The binding threshold of a well with an algebraic tail on the half-line

(a) A particle on the half-line x > 0, with ψ(0) = 0, has H = −d²/dx² + V with V = gP and P = 1/(1 + x²) − 2/(1 + x²)² (ħ²/2m = 1). Enclose the coupling g* > 0 above which it has a negative level.
(b) As in (a), with P = 1/(1 + x²) − 4/(1 + x²)².

Bounds are rounded outwards (lower ones down, upper ones up). Gaps and percentages come from the rounded numbers as printed.

(a) Writing ψ = xf(x) makes f a radial function in 3 dimensions, with ∇²f = f″ + 2f′/x and weight x². Put y = 1/(1 + x²) ∈ (0, 1], so that y′ = −2xy², x² = 1/y − 1 and P = y − 2y². For real W(x), integrating ‖f′ + Wf‖² by parts gives H = A†A + U, with A = d/dx + W and U = V + div W − W², where div W = W′ + 2W/x. As A†A ≥ 0, H ≥ inf U, and a number lies under U if the difference can be written with no negative term. If U ≥ 0 at some g, nothing binds there or at any smaller g.

At g = 23/2, W = 23xy/6 has
  div W = 23y/6 + 23y²/3 and W² = 529y/36 − 529y²/36
  U = 23y/36 − 23y²/36 = (23/36)y(1 − y) ≥ 0
so g* ≥ 23/2.

Take f = φ = y². Averaging over the normalized φ², ⟨yⁿ⁺¹⟩/⟨yⁿ⟩ = (2n + 5)/(2(n + 4)), so ⟨y⟩ = 5/8 and ⟨y²⟩ = 7/16. Then
  kinetic = ⟨16y − 16y²⟩ = 10 − 7 = 3
  potential/g = ⟨y − 2y²⟩ = 5/8 − 7/8 = −1/4
so it binds once g > 3/(1/4) = 12, and g* ≤ 12.

So 11.50 ≤ g* ≤ 12.00, a gap of 4.2% of g* itself. Numerically (uncertified) g* ≈ 12.000. On the same scale the lower bound misses it by 4.2%, and the upper by under 0.01%.

(b) Put y = 1/(1 + x²) ∈ (0, 1], so that y′ = −2xy², x² = 1/y − 1 and P = y − 4y².

At g = 23/12, W = 23xy/12 has
  div W = 23y/12 + 23y²/6 and W² = 529y/144 − 529y²/144
  U = 23y/144 − 23y²/144 = (23/144)y(1 − y) ≥ 0
so g* ≥ 23/12.

Take f = φ = y. Averaging over the normalized φ², ⟨yⁿ⁺¹⟩/⟨yⁿ⟩ = (2n + 1)/(2(n + 2)), so ⟨y⟩ = 1/4 and ⟨y²⟩ = 1/8. Then
  kinetic = ⟨4y − 4y²⟩ = 1 − 1/2 = 1/2
  potential/g = ⟨y − 4y²⟩ = 1/4 − 1/2 = −1/4
so it binds once g > (1/2)/(1/4) = 2, and g* ≤ 2.

So 1.916 ≤ g* ≤ 2.000, a gap of 4.2% of g* itself. Numerically (uncertified) g* ≈ 2.0000. On the same scale the lower bound misses it by 4.2%, and the upper by under 0.01%.